Relaxation rate of a birth–death process with mate-limited reproduction

A count n = 0, 1, 2, … rises by one at rate b(n) = 10/(n² + 4) + n²/(n + 5) (cooperatively repressed production + mate-limited reproduction) and falls by one at rate d(n) = 2n (decay). Bound the generator's gap Δ, with no cut-off on n.

Bounds are rounded outwards (lower ones down, upper ones up). Percentages come from the printed bounds.

For any observable f, the differences f(n+1) − f(n) decay under a tridiagonal matrix whose row n is −d(n), a(n) = b(n) + d(n+1), −b(n+1). Constants drop out, so its lowest level is Δ. A positive trial vector with successive ratios v(n) gives Chen's Barta-type bound Δ ≥ inf κ(n), κ = a(n) − d(n)/v(n−1) − b(n+1)v(n).
With v = 1, κ = (n⁶ + 13n⁵ + 86n⁴ + 237n³ + 833n² + 1370n + 1400)/[(n + 6)(n + 5)(n² + 2n + 5)(n² + 4)], and runs 7/3, 197/84, 1.93, 1.62, 1.43, 1.32, …. Its infimum is the limit n → ∞, so Δ ≥ 1.
With v = 8/7, κ = (3n⁷ + 83n⁶ + 655n⁵ + 3145n⁴ + 8102n³ + 24092n² + 39760n + 34000)/[28(n + 6)(n + 5)(n² + 2n + 5)(n² + 4)], and runs 85/42, 2.34, 2.16, 2.04, 2.03, 2.07, …. Its least value is at n = 0, so Δ ≥ 85/42.

From π(n+1)/π(n) = b(n)/d(n+1), the equilibrium π runs 0.313, 0.391, 0.212, 0.064, 0.015, 0.0035, …, with median 1. Hardy's inequality gives Δ ≥ 1/(4B), where B is the largest product of a tail's probability and the resistance Σ1/(πb) between it and the median. From the unrounded π, the largest on each side are 1/b(0) = 2/5 for n = 0 and 0.296 × 1.18 for n ≥ 2. So Δ ≥ 1/(4 × 0.4) ≥ 0.625.

To force κ ≥ x, take p(n) = b(n+1)v(n) from the pivots p(n) = a(n) − x − b(n)d(n)/p(n−1). Long values of b, d and a are shown to five digits, but used unrounded:
n | b | d | a | p at x = 2.16, rounded down | at 2.18, up
0 | 2.5 | 0 | 4.5 | 2.34 | 2.32
1 | 13/6 | 2 | 37/6 | 2.15 | 2.12
2 | 51/28 | 4 | 219/28 | 2.27 | 2.21
3 | 197/104 | 6 | 1029/104 | 2.72 | 2.58
4 | 41/18 | 8 | 221/18 | 3.41 | 3.04
5 | 165/58 | 10 | 861/58 | 4.34 | 3.31
6 | 155/44 | 12 | 771/44 | – | 2.58
7 | 2717/636 | 14 | 20.272 | – | −5.08
As p(5) ≥ (6/5)b(6), continue with v = 6/5. Then κ(6 + j) − 2.16 ≥ (10j⁷ + 523j⁶ + 11152j⁵ + 126863j⁴ + 831498j³ + 3122260j² + 6177906j + 4959720)/[75(j + 12)(j + 11)(j² + 12j + 40)(j² + 14j + 53)] ≥ 0, so Δ ≥ 2.16. The pivot −5.08 shows that a finite block has a level at or below 2.18, so Δ ≤ 2.18.

The same two tests, with x optimized:
pivots kept | tail v | Δ ≥ | Δ ≤ | width over the best upper bound | seconds
2 | 6/5 | 2.142 | 3.10 | 44% | 0.2
5 | 7/6 | 2.1635 | 2.242 | 3.6% | 0.2
7 | 8/7 | 2.16811 | 2.184 | 0.73% | 0.2
9 | 10/9 | 2.16854 | 2.1716 | 0.14% | 0.2
11 | 11/10 | 2.16857 | 2.16919 | 0.029% | 0.2
14 | 11/10 | 2.16858 | 2.16865 | 0.0032% | 0.2
16 | 11/10 | 2.16858 | 2.16860 | <0.001% | 0.2

So 2.16858 ≤ Δ ≤ 2.16860, a width of under 0.001% of the upper bound. Hardy reaches 29% of that bound, and v = 8/7 reaches 93%. The test function n has ⟨b⟩/Var n ≈ 2.19/0.998, about 1.01 times that bound (uncertified).